Stretching zero-point energy of difluoro(methyl)germane

Consider the 7 bonds of difluoro(methyl)germane (SMILES [CH3][GeH]([F])[F]), leaving out all other motion: 1 and 2 are Ge–F (1.742 Å, a = 1.77 Å⁻¹); 3 is C–Ge (1.937 Å, a = 1.51 Å⁻¹); 4 is Ge–H (1.536 Å, a = 1.45 Å⁻¹); 5 and 6 are C–H (1.100 Å, a = 1.92 Å⁻¹); 7 is C–H (1.100 Å, a = 1.92 Å⁻¹). With Δrᵢ a bond's extension and aᵢ its Morse parameter, let xᵢ = aᵢΔrᵢ ∈ ℝ, pᵢ = −i∂/∂xᵢ and yᵢ = 1 − exp(−xᵢ). Wilson's kinetic matrix and B3LYP/def2-SVP force constants, rounded and without couplings under 0.4%, give symmetric matrices g and f. In cm⁻¹, H = p·gp + y·fy, with

p·gp = 3.49(p₁² + p₂²) + 3.72p₃² + 35.6p₄² + 66.8(p₅² + p₆² + p₇²) − 0.36p₁p₂ − 0.39(p₁p₃ + p₂p₃) − 0.34(p₁p₄ + p₂p₄) − 0.5p₃p₄ − 2.8(p₃p₅ + p₃p₆) − 2.7p₃p₇ − 3.4(p₅p₆ + p₅p₇ + p₆p₇),
y·fy = 37200(y₁² + y₂²) + 31100y₃² + 33200y₄² + 36700(y₅² + y₆²) + 36900y₇² + 2200y₁y₂ + 1400(y₁y₃ + y₂y₃) + 910(y₁y₄ + y₂y₄) + 280(y₃y₅ + y₃y₆) + 330y₃y₇.

Bound its lowest eigenvalue E. All claims are about this model, not about experiment.

Bounds, including any figure marked "at least", are rounded outwards (lower ones down, upper ones up); within lower bounds, ε and d·η/2 are rounded up, and the bonds' energies down. The percentages below come from the printed numbers.

Uncoupled, each bond would be a Morse oscillator with energy √(gᵢᵢfᵢᵢ) − gᵢᵢ/4, in all 2·359.444 + 339.205 + 1078.261 + 2·1549.046 + 1553.306 = 6787.752. Since |2gᵢⱼpᵢpⱼ| ≤ ε(gᵢᵢpᵢ² + gⱼⱼpⱼ²) for ε = |gᵢⱼ|/√(gᵢᵢgⱼⱼ), and likewise for f, paying for the cross terms leaves the shares (0.877, 0.877, 0.604, 0.946, 0.859, 0.859, 0.862) of the gᵢᵢ and (0.936, 0.936, 0.943, 0.974, 0.995, 0.995, 0.995) of the fᵢᵢ. So E ≥ 2·325.68 + 256.13 + 1035.14 + 2·1433.19 + 1439.61 = 6248.62, and with one quantum in bond 3 the next level is at least 6757.53.

Completing a square with any vector field F(x) gives p·gp ≥ div F − F·g⁻¹F. Take F = N(y − η) for a matrix N with diagonal d, so that div F = Σdᵢ(1 − yᵢ), and put η = f⁻¹d/2. What remains is a quadratic form, and

E ≥ tr N − d·η/2 whenever f − Nᵀg⁻¹N ⪰ 0.

For N = diag(345.6, 345.6, 229.3, 1076.4, 1484.8, 1484.8, 1490.7) that matrix has the pivots 2760, 2530, 16100, 581, 3000, 2240, 5.95, and E ≥ 6457.2 − 55.57. The choice N = √(gf) makes the matrix vanish. Its trace is half the sum of the harmonic frequencies 663.8, 717.6, 728.0, 2174.2, 3054.5, 3171.1, 3177.0, which before their rounding is at least 6843.013. It has d = (359.69, 359.69, 336.49, 1087.09, 1565.26, 1565.26, 1569.53) and η = (0.00441, 0.00441, 0.00491, 0.0163, 0.0213, 0.0213, 0.0212), whose unrounded values give d·η/2 ≤ 61.269.

From above, take the product of exp(−bᵢ(1 − mᵢ)xᵢ + bᵢyᵢ), with b = (103.2, 103.2, 91.43, 30.54, 23.44, 23.44, 23.5) and means ⟨y⟩ = m = (0.00442, 0.00442, 0.00496, 0.0163, 0.0213, 0.0213, 0.0213). Its energy is 3363.17 (kinetic) + 3363.53 (variances) + 61.41 (m·fm). Ritz's method multiplies it by polynomials in y. Each distance below is to the best opposite bound, 6781.744 or 6781.764, relative to the anharmonic correction 61.269.

method | bound | distance | time
N diagonal | ≥ 6401.63 | 620% | 40 ms
N on bonds that meet (31 entries) | ≥ 6781.03 | 1.2% | 70 ms
N full (49 entries) | ≥ 6781.744 | 0.033% | 20 ms
degree 0 (1 function) | ≤ 6788.2 | 11% | 40 ms
degree 2 (36 functions) | ≤ 6781.88 | 0.22% | 60 ms
degree 4 (330 functions) | ≤ 6781.765 | 0.034% | 90 ms
degree 6 (1716 functions) | ≤ 6781.764 | 0.033% | 200 ms

Temple's inequality cannot start, since 6757.53 is 24.2 below the trial energy. So 6781.744 ≤ E ≤ 6781.764 for difluoro(methyl)germane, and the uncoupled value is too high by at least 5.9.

Forcing some entries of N to zero, and maximizing its trace again, shows what the 5 kinds of pair with the largest |NᵢⱼNⱼᵢ| are worth; the loss is the fall in the lower bound. Couplings are relative to the geometric mean of the diagonal, and the correlation of the y's is the Ritz state's.

pairs | bonds | in g | in f | correlation | loss
(3,5) (3,6) | C–Ge, C–H | −0.089 | 0.004 | −0.037 | 89
(3,7) | C–Ge, C–H | −0.086 | 0.005 | −0.036 | 59
(5,7) (6,7) | C–H, C–H | −0.025 | 0 | −0.013 | 56
(5,6) | C–H, C–H | −0.025 | 0 | −0.013 | 39
(1,3) (2,3) | Ge–F, C–Ge | −0.054 | 0.021 | −0.037 | 17

For other masses, recalculate the full N, and the Ritz value at degree 6 with b and m adapted to the new g. A deuteron on bond 4 makes g₄₄ = 18.03 and 6472.492 ≤ E ≤ 6472.512. A deuteron on bond 5 makes g₅₅ = 35.99 and 6371.727 ≤ E ≤ 6371.750. A deuteron on bond 7 makes g₇₇ = 35.99 and 6370.647 ≤ E ≤ 6370.671. In this model deuterium therefore prefers bond 7 (C–H), by at least 1.0 cm⁻¹.

Gaps and ratios use the printed bounds unless stated. Intermediate decimals and uncertified values are each rounded from full precision. The final lower bound is that of the full N, kept to eight decimals.